Closed walks for free fermions on a graph of nine sites and 14 bonds

Each site has one fermion mode, and the number of particles is free. Enclose the lowest eigenvalue E₀ of
  (a) H = (−c₁†c₂ − c₁†c₃ − c₁†c₄ − c₂†c₅ − c₂†c₆ − c₃†c₄ − c₃†c₇ − c₄†c₈ − c₄†c₉ − c₅†c₇ − c₅†c₈ − c₆†c₇ − c₆†c₉ − c₈†c₉ + h.c.) + 2c₄†c₄
  (b) H = (−c₁†c₂ + c₁†c₃ + c₁†c₄ + c₂†c₅ + c₂†c₆ + c₃†c₄ − c₃†c₇ + c₄†c₈ + c₄†c₉ + c₅†c₇ − c₅†c₈ + c₆†c₇ − c₆†c₉ + c₈†c₉ + h.c.)
  (c) H = (−c₁†c₂ − c₁†c₃ + c₁†c₄ − 2c₂†c₅ − 2c₂†c₆ + c₃†c₄ − c₃†c₇ + c₄†c₈ + c₄†c₉ − 2c₅†c₇ − c₅†c₈ − 2c₆†c₇ − c₆†c₉ − c₈†c₉ + h.c.)

Bounds, including intermediate ones, are rounded outwards (lower ones down, upper ones up). Percentages come from the rounded numbers as printed.

(a) Let T be the one-particle matrix. Filling its negative levels gives E₀ = (tr T − S)/2, with S = tr |T|. S is bounded through the traces of powers of T, which are sums over closed walks. Here tr T = 2. Applied to each site's unit vector, T, T² and T³ give
  site 1 (and 3, 8, 9, in another order): (0, −1, −1, −1, 0, 0, 0, 0, 0), (3, 0, 1, −1, 1, 1, 1, 1, 1), (0, −5, −3, −8, −2, −2, −3, −1, −1)
  site 2 (and 5, 6, 7): (−1, 0, 0, 0, −1, −1, 0, 0, 0), (0, 3, 1, 1, 0, 0, 2, 1, 1), (−5, 0, −3, −1, −6, −6, −1, −2, −2)
  site 4: (−1, 0, −1, 2, 0, 0, 0, −1, −1), (−1, 1, −1, 8, 1, 1, 1, −1, −1), (−8, −1, −8, 20, −1, −1, −1, −8, −8)
Their squared norms add up to tr T² = 4·3 + 4·3 + 8 = 32, tr T⁴ = 4·16 + 4·17 + 72 = 204 and tr T⁶ = 4·117 + 4·116 + 660 = 1592. By Hölder's inequality, √((tr T²)³/tr T⁴) ≤ S ≤ √(n tr T²) for n sites. That is √(32³/204) ≤ S ≤ √(9·32), or 12.6738 ≤ S ≤ 16.9706.

By the rows' sums of absolute values, every level has a size x between 0 and 6. Sum over the levels a polynomial that is nonnegative there, and whose only odd power is x:
  (x − 2)²(6 − x)(x + 10) = −x⁴ + 72x² − 256x + 240, so S ≤ (−204 + 72·32 + 240·9)/256 = 1065/64 ≤ 16.6407
  (x² − 4x + 3)²(x² + 8x + 19) = x⁶ − 23x⁴ + 235x² − 384x + 171, so S ≤ (1592 − 23·204 + 235·32 + 171·9)/384 = 5959/384 ≤ 15.5183
Finally, E₀ = (2 − S)/2.

Hence −6.7592 ≤ E₀ ≤ −5.3369, a gap of 22% of the upper bound's depth below the spectrum's mean (at 1). Numerically (uncertified) E₀ ≈ −6.5798, so the upper bound has 87% of the slack.

(b) Here tr T = 0. Applied to each site's unit vector, T, T² and T³ give
  site 1 (and 3, 8, 9): (0, −1, 1, 1, 0, 0, 0, 0, 0), (3, 0, 1, 1, −1, −1, −1, 1, 1), (2, −5, 5, 6, −2, −2, −3, 3, 3)
  site 2 (and 5, 6, 7): (−1, 0, 0, 0, 1, 1, 0, 0, 0), (0, 3, −1, −1, 0, 0, 2, −1, −1), (−5, 0, −3, −3, 6, 6, 1, −2, −2)
  site 4: (1, 0, 1, 0, 0, 0, 0, 1, 1), (1, −1, 1, 4, −1, −1, −1, 1, 1), (6, −3, 6, 4, −3, −3, −3, 6, 6)
So tr T² = 4·3 + 4·3 + 4 = 28, tr T⁴ = 4·16 + 4·17 + 24 = 156 and tr T⁶ = 4·125 + 4·124 + 196 = 1192. By Hölder's inequality, √(28³/156) ≤ S ≤ √(9·28), or 11.8624 ≤ S ≤ 15.8746.

Now x ≤ 4:
  (2x − 3)²(4 − x)(x + 7) = −4x⁴ + 139x² − 363x + 252, so S ≤ (−4·156 + 139·28 + 252·9)/363 = 5536/363 ≤ 15.2507
  (2x² − 9x + 8)²(4x² + 36x + 97) = 16x⁶ − 456x⁴ + 6033x² − 11664x + 6208, so S ≤ (16·1192 − 456·156 + 6033·28 + 6208·9)/11664 ≤ 14.8090
  x(x − 2)²(4 − x)(x² + 8x + 18) = −x⁶ + 26x⁴ − 232x² + 288x, so S ≥ (1192 − 26·156 + 232·28)/288 = 227/18 ≥ 12.6111
Finally, E₀ = −S/2.

Hence −7.4045 ≤ E₀ ≤ −6.3055, a gap of 17% of the upper bound's depth below the spectrum's mean (at 0). Numerically E₀ ≈ −7.2079, so the upper bound has 82% of the slack.

(c) Here tr T = 0. Applied to each site's unit vector, T, T² and T³ give
  site 1 (and 3, 8, 9): (0, −1, −1, 1, 0, 0, 0, 0, 0), (3, 0, 1, −1, 2, 2, 1, 1, 1), (−2, −11, −5, 6, −3, −3, −9, −4, −4)
  site 2 (and 5, 6, 7): (−1, 0, 0, 0, −2, −2, 0, 0, 0), (0, 9, 1, −1, 0, 0, 8, 2, 2), (−11, 0, −9, 5, −36, −36, −1, −3, −3)
  site 4: (1, 0, 1, 0, 0, 0, 0, 1, 1), (−1, −1, −1, 4, −1, −1, −1, −1, −1), (6, 5, 6, −4, 5, 5, 5, 6, 6)
So tr T² = 4·3 + 4·9 + 4 = 52, tr T⁴ = 4·22 + 4·155 + 24 = 732 and tr T⁶ = 4·317 + 4·2838 + 260 = 12880. By Hölder's inequality, √(52³/732) ≤ S ≤ √(9·52), or 13.8595 ≤ S ≤ 21.6334.

Now x ≤ 5:
  (x − 2)²(5 − x)(x + 9) = −x⁴ + 57x² − 196x + 180, so S ≤ (−732 + 57·52 + 180·9)/196 = 963/49 ≤ 19.6531
  (x² − 6x + 7)²(x² + 12x + 43) = x⁶ − 51x⁴ + 1191x² − 3024x + 2107, so S ≤ (12880 − 51·732 + 1191·52 + 2107·9)/3024 ≤ 18.6651
  x(x − 3)²(5 − x)(11x² + 121x + 384) = −11x⁶ + 518x⁴ − 9531x² + 17280x, so S ≥ (11·12880 − 518·732 + 9531·52)/17280 ≥ 14.9372
Finally, E₀ = −S/2.

Hence −9.3326 ≤ E₀ ≤ −7.4686, a gap of 25% of the upper bound's depth below the spectrum's mean (at 0). Numerically E₀ ≈ −9.0593, so the upper bound has 85% of the slack.